Local energies for the quantum dimer model on a graph of ten sites and 18 bonds

The bonds ⟨ij⟩ are 1–2, 1–3, 1–4, 2–4, 2–5, 3–4, 3–6, 4–5, 4–6, 4–7, 5–7, 6–7, 6–8, 7–8, 7–9, 8–9, 8–10, 9–10. The states are the coverings of all sites by disjoint bonds. Each way of re-pairing two dimers has amplitude −t, and adds v to the energy of the covering that allows it. Enclose the lowest eigenvalue E₀ for
  (a) t = 1; v = −2
  (b) t = 3; v = 1
  (c) t = 1; v = −4

Bounds are rounded outwards (lower ones down, upper ones up). Percentages come from the rounded numbers as printed.

(a) No off-diagonal element is positive, so by Perron–Frobenius some ground state is nonnegative and has every symmetry. The amplitudes are ψ₁ on [1–2 3–4 5–7 6–8 9–10], ψ₂ on [1–2 3–6 4–5 7–8 9–10], ψ₃ on [1–2 3–6 4–5 7–9 8–10], ψ₄ on [1–3 2–4 5–7 6–8 9–10], ψ₅ on [1–3 2–5 4–6 7–8 9–10], ψ₆ on [1–3 2–5 4–6 7–9 8–10], ψ₇ on [1–3 2–5 4–7 6–8 9–10], ψ₈ on [1–4 2–5 3–6 7–8 9–10], ψ₉ on [1–4 2–5 3–6 7–9 8–10]. On the amplitudes, H acts as
  (Hψ)₁ = −2ψ₁ − ψ₄
  (Hψ)₂ = −4ψ₂ − ψ₃ − ψ₈
  (Hψ)₃ = −ψ₂ − 4ψ₃ − ψ₉
  (Hψ)₄ = −ψ₁ − 4ψ₄ − ψ₇
  (Hψ)₅ = −6ψ₅ − ψ₆ − ψ₇ − ψ₈
  (Hψ)₆ = −ψ₅ − 4ψ₆ − ψ₉
  (Hψ)₇ = −ψ₄ − ψ₅ − 4ψ₇
  (Hψ)₈ = −ψ₂ − ψ₅ − 6ψ₈ − ψ₉
  (Hψ)₉ = −ψ₃ − ψ₆ − ψ₈ − 6ψ₉
The row sums are −3, −6, −6, −6, −9, −6, −6, −9, −9, so E₀ ≥ −9 (Gershgorin).

For any positive ψ, the lowest level is a weighted average of the entry-by-entry ratios Hψ/ψ, as the overlap of ψ with that nonnegative ground state shows. So the least ratio is a lower bound (Barta), while ⟨H⟩ is an upper bound. ψ = (1, 2, 2, 1, 5, 3, 2, 6, 5) gives Hψ = (−3, −16, −15, −7, −41, −22, −14, −48, −41), with ratios of about −3, −8, −7.5, −7, −8.2, −7.33, −7, −8, −8.2. The least gives E₀ ≥ −41/5 = −8.2, and ⟨H⟩ = (−3 − 32 − 30 − 7 − 205 − 66 − 28 − 288 − 205)/(1 + 4 + 4 + 1 + 25 + 9 + 4 + 36 + 25) = −864/109 ≤ −7.9266.

ψ = (1, 7, 6, 2, 17, 9, 5, 20, 17) gives Hψ = (−4, −54, −48, −14, −136, −70, −39, −161, −137), with ratios of about −4, −7.71, −8, −7, −8, −7.78, −7.8, −8.05, −8.06. The least gives E₀ ≥ −137/17 ≥ −8.0589, and ⟨H⟩ = (−4 − 378 − 288 − 28 − 2312 − 630 − 195 − 3220 − 2329)/(1 + 49 + 36 + 4 + 289 + 81 + 25 + 400 + 289) = −4692/587 ≤ −7.9931.

Hence −8.0589 ≤ E₀ ≤ −7.9931, a gap of 3.3% of the trial energy's depth below the best unsymmetrized configuration (at −6). Numerically (uncertified) E₀ ≈ −8.0000, so the lower bound has 90% of the slack.

(b) Now
  (Hψ)₁ = ψ₁ − 3ψ₄
  (Hψ)₂ = 2ψ₂ − 3ψ₃ − 3ψ₈
  (Hψ)₃ = −3ψ₂ + 2ψ₃ − 3ψ₉
  (Hψ)₄ = −3ψ₁ + 2ψ₄ − 3ψ₇
  (Hψ)₅ = 3ψ₅ − 3ψ₆ − 3ψ₇ − 3ψ₈
  (Hψ)₆ = −3ψ₅ + 2ψ₆ − 3ψ₉
  (Hψ)₇ = −3ψ₄ − 3ψ₅ + 2ψ₇
  (Hψ)₈ = −3ψ₂ − 3ψ₅ + 3ψ₈ − 3ψ₉
  (Hψ)₉ = −3ψ₃ − 3ψ₆ − 3ψ₈ + 3ψ₉
The row sums are −2, −4, −4, −4, −6, −4, −4, −6, −6, so E₀ ≥ −6.

ψ = (1, 3, 3, 2, 4, 4, 3, 4, 4) gives Hψ = (−5, −15, −15, −8, −21, −16, −12, −21, −21), with ratios −5, −5, −5, −4, −5.25, −4, −4, −5.25, −5.25. The least gives E₀ ≥ −21/4 = −5.25, and ⟨H⟩ = (−5 − 45 − 45 − 16 − 84 − 64 − 36 − 84 − 84)/(1 + 9 + 9 + 4 + 16 + 16 + 9 + 16 + 16) = −463/96 ≤ −4.8229.

ψ = (2, 9, 9, 4, 11, 10, 7, 12, 12) gives Hψ = (−10, −45, −45, −19, −54, −49, −31, −60, −57), with ratios of about −5, −5, −5, −4.75, −4.91, −4.9, −4.43, −5, −4.75. The least gives E₀ ≥ −5, and ⟨H⟩ = (−20 − 405 − 405 − 76 − 594 − 490 − 217 − 720 − 684)/(4 + 81 + 81 + 16 + 121 + 100 + 49 + 144 + 144) = −3611/740 ≤ −4.8797.

Hence −5 ≤ E₀ ≤ −4.8797, a gap of 2.0% of the trial energy's depth below the best unsymmetrized configuration (at 1). Numerically E₀ ≈ −4.8848, so the lower bound has 96% of the slack.

(c) Now
  (Hψ)₁ = −4ψ₁ − ψ₄
  (Hψ)₂ = −8ψ₂ − ψ₃ − ψ₈
  (Hψ)₃ = −ψ₂ − 8ψ₃ − ψ₉
  (Hψ)₄ = −ψ₁ − 8ψ₄ − ψ₇
  (Hψ)₅ = −12ψ₅ − ψ₆ − ψ₇ − ψ₈
  (Hψ)₆ = −ψ₅ − 8ψ₆ − ψ₉
  (Hψ)₇ = −ψ₄ − ψ₅ − 8ψ₇
  (Hψ)₈ = −ψ₂ − ψ₅ − 12ψ₈ − ψ₉
  (Hψ)₉ = −ψ₃ − ψ₆ − ψ₈ − 12ψ₉
The row sums are −5, −10, −10, −10, −15, −10, −10, −15, −15, so E₀ ≥ −15.

ψ = (1, 1, 1, 1, 3, 1, 1, 4, 3) gives Hψ = (−5, −13, −12, −10, −42, −14, −12, −55, −42), with ratios −5, −13, −12, −10, −14, −14, −12, −13.75, −14. The least gives E₀ ≥ −14, and ⟨H⟩ = (−5 − 13 − 12 − 10 − 126 − 14 − 12 − 220 − 126)/(1 + 1 + 1 + 1 + 9 + 1 + 1 + 16 + 9) = −13.45.

ψ = (1, 4, 4, 1, 14, 5, 3, 18, 15) gives Hψ = (−5, −54, −51, −12, −194, −69, −39, −249, −207), with ratios of about −5, −13.5, −12.75, −12, −13.86, −13.8, −13, −13.83, −13.8. The least gives E₀ ≥ −97/7 ≥ −13.8572, and ⟨H⟩ = (−5 − 216 − 204 − 12 − 2716 − 345 − 117 − 4482 − 3105)/(1 + 16 + 16 + 1 + 196 + 25 + 9 + 324 + 225) = −3734/271 ≤ −13.7785.

Hence −13.8572 ≤ E₀ ≤ −13.7785, a gap of 4.4% of the trial energy's depth below the best unsymmetrized configuration (at −12). Numerically E₀ ≈ −13.7967, so the lower bound has 77% of the slack.